Casimir bounds for spins 1/2 on a pair of butterflies sharing a wing tip

All 7 sites have spin s = 1/2. H = Σ J Sᵢ·Sⱼ over 10 bonds:
J = 2 on 1–4, 2–4, 4–5, 4–6
J = 1 on 1–2, 5–6
J = −1 on 1–3, 2–3, 5–7, 6–7
Bound E₀, the lowest of its 128 energies, by splitting H into solvable pieces.

Bounds are rounded outwards (lower ones down, upper ones up). Gaps, the slack and its shares come from the printed numbers.

If H is a sum of pieces, E₀ is at least the sum of their lowest eigenvalues. S(A) sums the spins on the sites A, so S(A)² = Σ s(s+1) + 2Σ Sᵢ·Sⱼ. Two such spins of sizes a and b, coupled to c (written a ⊗ b → c), have S(A)·S(B) = [c(c+1) − a(a+1) − b(b+1)]/2. Images are under the 8 symmetries generated by (5 6), (1 2) and (1 5)(2 6)(3 7).

Minimizing each bond, E₀ ≥ −2×(1/2)×(1/2 + 1) − 4×(1/2)×(1/2) − 4×2×(1/2)×(1/2 + 1) = −8.5. That would need S₄·S(1,2,5,6) = −4×0.75 = −3, below its minimum −1.5.

A star is a site with some of its neighbours. A linear program shares the couplings among stars:
  1.5 S₄·S(1,2,5,6) ≥ −1.5×(1/2)×(2 + 1) = −2.25
  0.5 S₁·S(2,4) ≥ −0.5×(1/2)×(1 + 1) = −0.5; likewise S₂·S(1,4), S₅·S(4,6) and S₆·S(4,5)
  −S₁·S₃ ≥ −(1/2)×(1/2) = −0.25; likewise S₂·S₃, S₅·S₇ and S₆·S₇
Pairs in several pieces get their full J: 2×0.5 = 1 on 1–2; 1.5 + 0.5 = 2 on 1–4 (and pairs equivalent by symmetry). So E₀ ≥ −2.25 − 4×0.5 − 4×0.25 = −5.25. No weights do better: ⟨Sᵢ·Sⱼ⟩ = −0.625 on 1–2, 5–6; 0.25 on 1–3, 2–3, 5–7, 6–7; −0.375 on 1–4, 2–4, 4–5, 4–6 obeys all such inequalities at this energy. But it makes S(1,2,4)² = 2.25 + 2×(−0.625 − 2×0.375) = −0.5, below its minimum 0.75.

Adding triangles:
  S₄·S(1,2,5,6) ≥ −(1/2)×(2 + 1) = −1.5
  0.5 S(1,2,4)² ≥ 0.5×(1/2)×(3/2) = 0.375; likewise S(4,5,6)²
  −S₁·S₃ ≥ −(1/2)×(1/2) = −0.25; likewise S₂·S₃, S₅·S₇ and S₆·S₇
Pairs in several pieces get their full J: 2×1 = 2 on 1–4 (and pairs equivalent by symmetry). Subtract the squares' s(s+1) terms, 3×0.75 = 2.25. So E₀ ≥ −1.5 + 2×0.375 − 4×0.25 − 2.25 = −4. Bicliques such as S(1,2)·S(3,4) gain nothing.

S(A)², S(B)² and S(A)·S(B) commute, so mixed pieces are solvable too, bonded or not:
  2 S₄·S(1,2,5,6) + 0.25 S(1,2,5,6)² is least at 1/2 ⊗ 2 → 3/2: 2×(−1.5) + 0.25×6 = −1.5
  −0.25 S(1,2)·S(3,5) + 0.125 S(1,2)² is least at 1 ⊗ 1 → 2: −0.25×1 + 0.125×2 = 0 [4 images]
  −0.5 S₁·S₃ ≥ −0.5×(1/2)×(1/2) = −0.125; likewise S₂·S₃, S₅·S₇ and S₆·S₇
Pairs in several pieces get their full J: 0.5 + 2×0.25 = 1 on 1–2; −2×0.25 − 0.5 = −1 on 1–3; 0.5 − 2×0.25 = 0 on 1–5 (and pairs equivalent by symmetry). Subtract the squares' s(s+1) terms, 2×0.75 = 1.5. So E₀ ≥ −1.5 − 4×0.125 − 1.5 = −3.5.

Any state's mean energy bounds E₀ from above. A collinear state with 4 down frustrates 1–2, 5–6 and gives −4×0.5 − 4×0.25 + 2×0.25 = −2.5. In a coupled state Sᵢ acts as gᵢS(A) (projection theorem), with g = 1 at first. Joining A to B adds the energy K times the product S(A)·S(B), where K = Σ J gᵢgⱼ over the bonds between them:
  Align S(1,2,5,6) to 2: g = 1/4, inner bonds 2×1×0.25 = 0.5.
  Align S(3,7) to 1: g = 1/2.
  S(1,2,5,6) with S₄, 2 ⊗ 1/2 → 3/2: product (3.75 − 6 − 0.75)/2 = −1.5, K = 4×2×(1/4) = 2, energy −3; g scales by (6 − 1.5)/3.75 = 6/5 and −1/5.
  S(1,2,4,5,6) with S(3,7), 3/2 ⊗ 1 → 5/2: product (8.75 − 3.75 − 2)/2 = 1.5, K = −4×1×(3/10)×(1/2) = −0.6, energy −0.9.
So E₀ ≤ 0.5 − 3 − 0.9 = −3.4, with S = 5/2.

method | certified E₀ | relative gap to −3.4221
10 bonds | ≥ −8.5000 | 148%
+ 29 stars | ≥ −5.2500 | 53%
+ 4 triangles | ≥ −4.0000 | 17%
+ 2 bicliques | ≥ −4.0000 | 17%
9 pieces as above | ≥ −3.5000 | 2.3%
SDP, ⟨O†O⟩ ≥ 0 for O linear in the spins (7 moments, <0.1 s) | ≥ −7.5001 | 119%
SDP, O quadratic (30 moments, <0.1 s) | ≥ −3.4270 | 0.14%
collinear | ≤ −2.5000 | 27%
coupled | ≤ −3.4000 | 0.65%
diagonalization (blocks ≤ 14, <0.1 s) | −3.4222 to −3.4221 | 0

Uncertified ⟨Sᵢ·Sⱼ⟩, averaged over images, in the ground state (coupled state in brackets): 0.250 (0.250) on 1–2, 0.235 (0.225) on 1–3, −0.373 (−0.375) on 1–4. The last split's slack, −3.4221 + 3.5 = 0.0779, divides among its pieces by how far their means in that state (from unrounded correlations) exceed their minima:
piece | mean | minimum | share with images
−0.25 S(1,2)·S(3,5) + 0.125 S(1,2)² | 0.00755 | 0 | 39%
−0.5 S₁·S₃ | −0.11745 | −0.125 | 39%
2 S₄·S(1,2,5,6) + 0.25 S(1,2,5,6)² | −1.4825 | −1.5 | 22%

Diagonalization finds S = 5/2 for the ground state. It puts other total spins, led by 3/2, above −2.9340, so at least 0.4881 higher.